Counting the levels of a Cornell potential with a softened coupling for charmonium

In the continuum in three dimensions, H = −0.625∇² + V(r), in GeV and GeV⁻¹, for two quarks of mass 1.6, with V(r) = −0.6(1 − e^(−r))/r + 0.16r. For E = 1.7, 1.4 and 1, limit the number N(ℓ) of levels below E with angular momentum ℓ, and the total Σ(2ℓ + 1)N(ℓ).

Limits and their constants are rounded outwards to the digits shown (lower ones down, upper ones up), before being turned into whole counts. The tables' limits and the percentages come from the printed numbers.

In t = ln r, N(ℓ) counts the levels of −d²/dt² − q below −λ², where λ = ℓ + ½ and q = r²(E − V)/0.625. At E = 1.7, q = 0.032r(30 + 85r − 8r² − 30e^(−r)), which peaks at r ≈ 7.3 and vanishes at 11.0. As q ≤ 52.37 ≤ 7.5², only ℓ ≤ 6 can count (Hardy). Each nodal interval needs its own share of ∫q₊^p dt, where q₊ = max(q, 0) (Bargmann for p = 1, otherwise Glaser–Martin–Grosse–Thirring):
∫q₊ dt ≈ 60.583, times 1/2, gives N ≤ 30.30/λ
∫q₊² dt ≈ 2137.5, times 3/16, gives N ≤ 400.8/λ³
∫q₊⁴ dt ≈ 4039900, times 945/8192, gives N ≤ 466100/λ⁷
∫√q₊ dt ≈ 12.889, times 2/π, gives N ≤ 8.21, as V is monotonic (Calogero–Cohn)
Solvable wells in t, with y ∝ r^b, give both limits. Morse's c + A(2y − y²) has ⌈(√A − √(λ² − c))/|b| − ½⌉ levels. A negative count means none. Interval arithmetic proves:
(a) Aimed at ℓ = 0, y = (r/7.3)² allows q ≥ 52(2y − y²), so N ≥ ⌈3.105 − λ/2⌉.
(b) Aimed at ℓ = 0, y = (r/7.3)^(3/2) allows q ≤ 53(2y − y²), so N ≤ ⌈4.354 − 2λ/3⌉.
The table has the three integral limits that depend on λ, which are to be rounded down, and the lettered ones, which are to be rounded up. Then come the range that all the limits prove, Calogero and Cohn's included, and the true N from a validated node count.
ℓ | p=1 | p=2 | p=4 | (a) | (b) | proved | N
0 | 60.6 | 3210 | 59700000 | 2.85 | 4.03 | 3–5 | 4
1 | 20.2 | 119 | 27300 | 2.35 | 3.36 | 3–4 | 3
2 | 12.2 | 25.7 | 764 | 1.85 | 2.69 | 2–3 | 3
3 | 8.66 | 9.35 | 72.5 | 1.35 | 2.03 | 2–3 | 2
4 | 6.74 | 4.40 | 12.5 | 0.85 | 1.36 | 1–2 | 2
5 | 5.51 | 2.41 | 3.07 | 0.35 | 0.69 | 1 | 1
6 | 4.67 | 1.46 | 0.96 | −0.15 | 0.03 | 0 | 0
The total, 71, is bracketed by 3 + 9 + 10 + 14 + 9 + 11 = 56 and 5 + 12 + 15 + 21 + 18 + 11 = 82. For ℓ ≤ 6, Bargmann alone allows 397, and all the integrals 186. Numerically, as λ rises from ½, N drops at λ ≈ 1.15, 2.94, 4.68 and 6.39. These have Σλ ≈ 15.16 and Σλ³ ≈ 390.4, which are 50% and 97% of their Lieb–Thirring limits, 30.30 and 400.8.

At E = 1.4, q = 0.064r(15 + 35r − 4r² − 15e^(−r)), which peaks at r ≈ 6.0 and vanishes at 9.16. As q ≤ 31.1 ≤ 6.5², only ℓ ≤ 5 can count. The integrals are about 36.223, 759.45, 506140 and 9.9857, so N ≤ 18.12/λ, 142.4/λ³, 58390/λ⁷ and 6.36.
(a) Aimed at ℓ = 0, y = (r/6)² allows q ≥ 31(2y − y²), so N ≥ ⌈2.283 − λ/2⌉.
(b) Aimed at ℓ = 0, y = (r/6)^(3/2) allows q ≤ 32(2y − y²), so N ≤ ⌈3.272 − 2λ/3⌉.
ℓ | p=1 | p=2 | p=4 | (a) | (b) | proved | N
0 | 36.3 | 1140 | 7480000 | 2.03 | 2.94 | 3 | 3
1 | 12.1 | 42.2 | 3420 | 1.53 | 2.28 | 2–3 | 2
2 | 7.25 | 9.12 | 95.7 | 1.03 | 1.61 | 2 | 2
3 | 5.18 | 3.33 | 9.08 | 0.53 | 0.94 | 1 | 1
4 | 4.03 | 1.57 | 1.57 | 0.03 | 0.28 | 1 | 1
5 | 3.30 | 0.86 | 0.39 | −0.47 | −0.39 | 0 | 0
The total, 35, is bracketed by 3 + 6 + 10 + 7 + 9 = 35 and 3 + 9 + 10 + 7 + 9 = 38.

At E = 1, q = 0.064r(15 + 25r − 4r² − 15e^(−r)), which peaks at r ≈ 4.5 and vanishes at 6.80. As q ≤ 13.35 ≤ 4.5², only ℓ ≤ 3 can count. The integrals are about 15.730, 141.88, 17443 and 6.5979, so N ≤ 7.865/λ, 26.61/λ³, 2013/λ⁷ and 4.21.
(a) Aimed at ℓ = 2, y = (r/4.2)^(3/2) allows q ≥ −6.04 + 19(2y − y²), so N ≥ ⌈2.405 − 2√(λ² + 6.04)/3⌉.
(b) Aimed at ℓ = 0, y = (r/4.6)² allows q ≥ 13(2y − y²), so N ≥ ⌈1.302 − λ/2⌉.
(c) Aimed at ℓ = 0, y = (r/4.5)^(3/2) allows q ≤ 14(2y − y²), so N ≤ ⌈1.995 − 2λ/3⌉.
ℓ | p=1 | p=2 | p=4 | (a) | (b) | (c) | proved | N
0 | 15.8 | 213 | 258000 | 0.73 | 1.05 | 1.67 | 2 | 2
1 | 5.25 | 7.89 | 118 | 0.48 | 0.55 | 0.995 | 1 | 1
2 | 3.15 | 1.71 | 3.30 | 0.06 | 0.05 | 0.33 | 1 | 1
3 | 2.25 | 0.63 | 0.32 | −0.45 | −0.45 | −0.33 | 0 | 0
The total is exactly 2 + 3 + 5 = 10.